The bottom of a frustrated band on an infinite decorated chain of four sites per cell

The operator cᵢ† puts a particle on site i. H is the sum of h over all shifts of the site numbers by multiples of 4. Enclose the lowest one-particle energy E₀ for
  (a) h = (c₁†c₃ + c₁†c₄ + 2c₁†c₆ + c₂†c₃ + 2c₃†c₄ + c₄†c₆ + c₄†c₇ + h.c.) + c₁†c₁ + c₂†c₂ + c₃†c₃ + c₄†c₄
  (b) h = (−c₁†c₃ − c₁†c₄ + c₁†c₆ + c₂†c₃ + c₃†c₄ + c₄†c₆ + c₄†c₇ + h.c.) + c₁†c₁ + 2c₂†c₂ − c₃†c₃ − c₄†c₄
  (c) h = (−c₁†c₃ − c₁†c₄ + c₁†c₆ − c₂†c₃ − c₃†c₄ − c₄†c₆ − c₄†c₇ + h.c.)
  (d) h = (−c₁†c₃ + c₁†c₄ − c₁†c₆ + c₂†c₃ − c₃†c₄ − c₄†c₆ − c₄†c₇ + h.c.) + c₂†c₂

Bounds are rounded outwards (lower ones down, upper ones up).

(a) For amplitudes that gain a phase z = exp(ik) per cell, H becomes
  [1, 2z, 1, 1]
  [2z⁻¹, 1, 1, z⁻¹]
  [1, 1, 1, 2 + z⁻¹]
  [1, z, 2 + z, 1]
Making every hopping negative can only lower E₀, as replacing ψ by |ψ| shows. The least ratio Hψ/ψ of any positive ψ is then a lower bound (Barta). With all hoppings negative and z = 1, (7, 7, 9, 9) goes to (−25, −25, −32, −32), so E₀ ≥ −25/7 ≥ −3.58.

With the true signs, and x = cos k in [−1, 1], the leading minors of H + 2 are
  3
  5
  4x + 9 ≥ 5, least at x = −1
  −4x + 4 ≥ 0, least at x = 1
The last is never negative and the others are positive, so by Sylvester's criterion E₀ ≥ −2. The determinant reaches 0. The bounds meet, so E₀ = −2.

(b) Now H(z) is
  [1, z, −1, −1]
  [z⁻¹, 2, 1, z⁻¹]
  [−1, 1, −1, 1 + z⁻¹]
  [−1, z, 1 + z, −1]
With all hoppings negative and z = 1, (1, 1, 2, 2) goes to (−4, −3, −8, −8), so E₀ ≥ −4.

With the true signs, the leading minors of H + 3 are
  4
  19
  −2x + 29 ≥ 27, least at x = 1
  −22x + 22 ≥ 0, least at x = 1
So E₀ ≥ −3. The determinant reaches 0. The bounds meet, so E₀ = −3.

(c) Now H(z) is
  [0, z, −1, −1]
  [z⁻¹, 0, −1, −z⁻¹]
  [−1, −1, 0, −1 − z⁻¹]
  [−1, −z, −1 − z, 0]
With all hoppings negative and z = 1, (7, 7, 9, 9) goes to (−25, −25, −32, −32), so E₀ ≥ −25/7 ≥ −3.58.

With the true signs, the leading minors of H + 3 are
  3
  8
  2x + 18 ≥ 16, least at x = −1
  −20x + 20 ≥ 0, least at x = 1
So E₀ ≥ −3. The determinant reaches 0. The bounds meet, so E₀ = −3.

(d) Now H(z) is
  [0, −z, −1, 1]
  [−z⁻¹, 1, 1, −z⁻¹]
  [−1, 1, 0, −1 − z⁻¹]
  [1, −z, −1 − z, 0]
With all hoppings negative and z = 1, (7, 6, 9, 9) goes to (−24, −19, −31, −31), so E₀ ≥ −31/9 ≥ −3.45.

With the true signs, the leading minors of H + 2 are
  2
  5
  2x + 5 ≥ 3, least at x = −1
  −2x + 2 ≥ 0, least at x = 1
So E₀ ≥ −2. The determinant reaches 0. The bounds meet, so E₀ = −2.